Limits on short-range order in an alloy on the half-garnet lattice

The infinite half-garnet lattice has sites (3,0,−2), (2,1,0), (−2,3,0), (0,2,1), (1,0,2), (0,−2,3), repeated with periods (4,4,4), (4,−4,4) and (−4,4,4), with metric R² = x² + y² + z². A fraction θ of the sites hold solute atoms (n = 1), and the rest host atoms (n = 0). Each symmetry class of pairs has a mean P = ⟨nᵢnⱼ⟩ and a Warren–Cowley parameter α = (P − θ²)/(θ − θ²).

class | R² | example | pairs per site
1 | 6 | (2,1,0) to (0,2,1) | 2
2 | 20 | (2,1,0) to (−2,3,0) | 2

Bound α₂ from both sides, over all arrangements with (θ, α₁) = (1/2, −0.25), (1/6, 0.7) or (1/3, −0.35).

An inequality that holds in every state of a small cluster can be averaged over all the cluster's symmetry images. That makes it a linear constraint on the moments (θ, P₁, P₂) in any configuration, periodic or not. Below, a, b, c, … are the values on a cluster's sites, in order, and brackets give the classes of their pairs. Coexisting domains of periodic structures attain any weighted mean of their moments.

For (1/2, −0.25), P = (1 + α)/4.
On the equilateral triangle a (2,1,0), b (0,2,1), c (1,0,2) [all pairs in class 1], the integer N = a+b+c has ⟨N⟩ = 3θ and ⟨N²⟩ = 3θ + 6P₁, so (N−1)(N−2) ≥ 0 gives L₁ = 1 − 3θ + 3P₁ ≥ 0.
P₁ = (3θ + L₁ − 1)/3 ≥ 1/6, so α₁ ≥ −1/3. Let I be solute atoms only where z ≡ 1 mod 2 (6-site cell, space group I4₁22), with moments (1/3, 0, 1/3). Let II be host atoms only where x ≡ 1 mod 2 (6-site cell, space group I4₁22), with moments (2/3, 1/3, 2/3). The mixture (1/2) I + (1/2) II attains it.
On (2,1,0), (0,2,1) [in class 1], L₂ = ⟨b(1−a)⟩ = θ − P₁ ≥ 0.
P₁ = θ − L₂ ≤ 1/2, so α₁ ≤ 1. Let III be the pure host, with moments (0, 0, 0). Let IV be the pure solute, with moments (1, 1, 1). The mixture (1/2) III + (1/2) IV attains it.

Now fix α₁ = −0.25, so that P₁ = 3/16.
On the triangle a (2,1,0), b (−2,3,0), c (0,2,1) [ac, bc in class 1; ab in 2], (a+b+c−1)(a+b+c−2) ≥ 0 gives L₃ = 1 − 3θ + 2P₁ + P₂ ≥ 0.
P₂ = 3θ + L₃ − 1 − 2P₁ ≥ 1/8, so α₂ ≥ −1/2. Let V be solute atoms only where x − z ≡ 2, 7, 13 mod 16 (12-site cell, space group C222), with moments (5/12, 1/12, 1/12). Let VI be solute atoms only where x − y + z ≡ 3 mod 4 (6-site cell, space group R32), with moments (1/2, 1/4, 0). Let VII be host atoms only where x − z ≡ 2, 7, 13 mod 16 (12-site cell, space group C222), with moments (7/12, 1/4, 1/4). The mixture (3/8) V + (1/4) VI + (3/8) VII attains it.
On (2,1,0), (−2,3,0) [in class 2], L₄ = ⟨a(1−b)⟩ = θ − P₂ ≥ 0.
P₂ = θ − L₄ ≤ 1/2, so α₂ ≤ 1. The mixture (9/16) I + (3/8) II + (1/16) IV attains it. These bounds on α₂ span 75% of a lone pair's range, −1 to 1.

For (1/6, 0.7), P = (1 + 5α)/36, so P₁ = 1/8.
On the sites of L₃, (a+b−c)(a+b−c−1) ≥ 0 gives L₅ = θ − 2P₁ + P₂ ≥ 0.
P₂ = 2P₁ + L₅ − θ ≥ 1/12, so α₂ ≥ 2/5. The mixture (3/4) III + (1/6) VI + (1/12) IV attains it.
P₂ = θ − L₄ ≤ 1/6, so α₂ ≤ 1. The mixture (3/4) III + (1/8) I + (1/8) IV attains it. These bounds on α₂ span 50% of a lone pair's range, −1/5 to 1. They rule out α₂ = 0.

For (1/3, −0.35), P = (1 + 2α)/9, so P₁ = 1/30.
On a (−4,2,−1), b (−6,1,0), c (2,1,0), d (−2,3,0), e (−8,2,1), f (0,2,1), g (−7,0,2), k (1,0,2), l (−8,−2,3), m (0,−2,3), o (−2,−3,4), p (−6,−1,4), r (2,−1,4), s (−4,−2,5), add these lines, whose means follow the arrows:
  −(a + b + c + d + e + f + g + k + l + m + o + p + r + s) → −14θ
  ab + ad + be + bg + cf + ck + df + eg + fk + gl + gp + km + kr + lp + mo + mr + os + ps → 18P₁
  ae + af + bd + cd + cr + el + ls + ms + op + or → 10P₂
Over 2¹⁴ states the least sum is −4, so L₆ = 2 − 7θ + 9P₁ + 5P₂ ≥ 0.
P₂ = (7θ + L₆ − 2 − 9P₁)/5 ≥ 1/150, so α₂ ≥ −47/100. Let VIII be solute atoms only at (0,−2,−5), (0,6,−5), (3,0,−2), (−2,−5,0), (−6,1,0), (0,2,1), (1,−8,2), (7,−4,2), (1,8,2), (2,−1,4), (−2,5,4), (0,2,9), with periods (8,0,−8), (4,4,12), (−4,12,−4) (42-site cell, space group C2), with moments (2/7, 0, 1/42). Let IX be solute atoms only at (4,2,−9), (1,0,−6), (−6,1,0), (6,3,0), (14,3,0), (0,2,1), (1,0,2), (−5,0,6), (−4,2,7), with periods (4,4,4), (4,−4,4), (16,0,−16) (24-site cell, space group C2), with moments (3/8, 1/12, 0). The mixture (3/5) VIII + (4/35) IX + (2/7) V only reaches −23/70.
P₂ = θ − L₄ ≤ 1/3, so α₂ ≤ 1. The mixture (1/15) III + (9/10) I + (1/30) IV attains it. These bounds on α₂ span 98% of a lone pair's range, −1/2 to 1.

The searches whose results were kept took 0.4 s.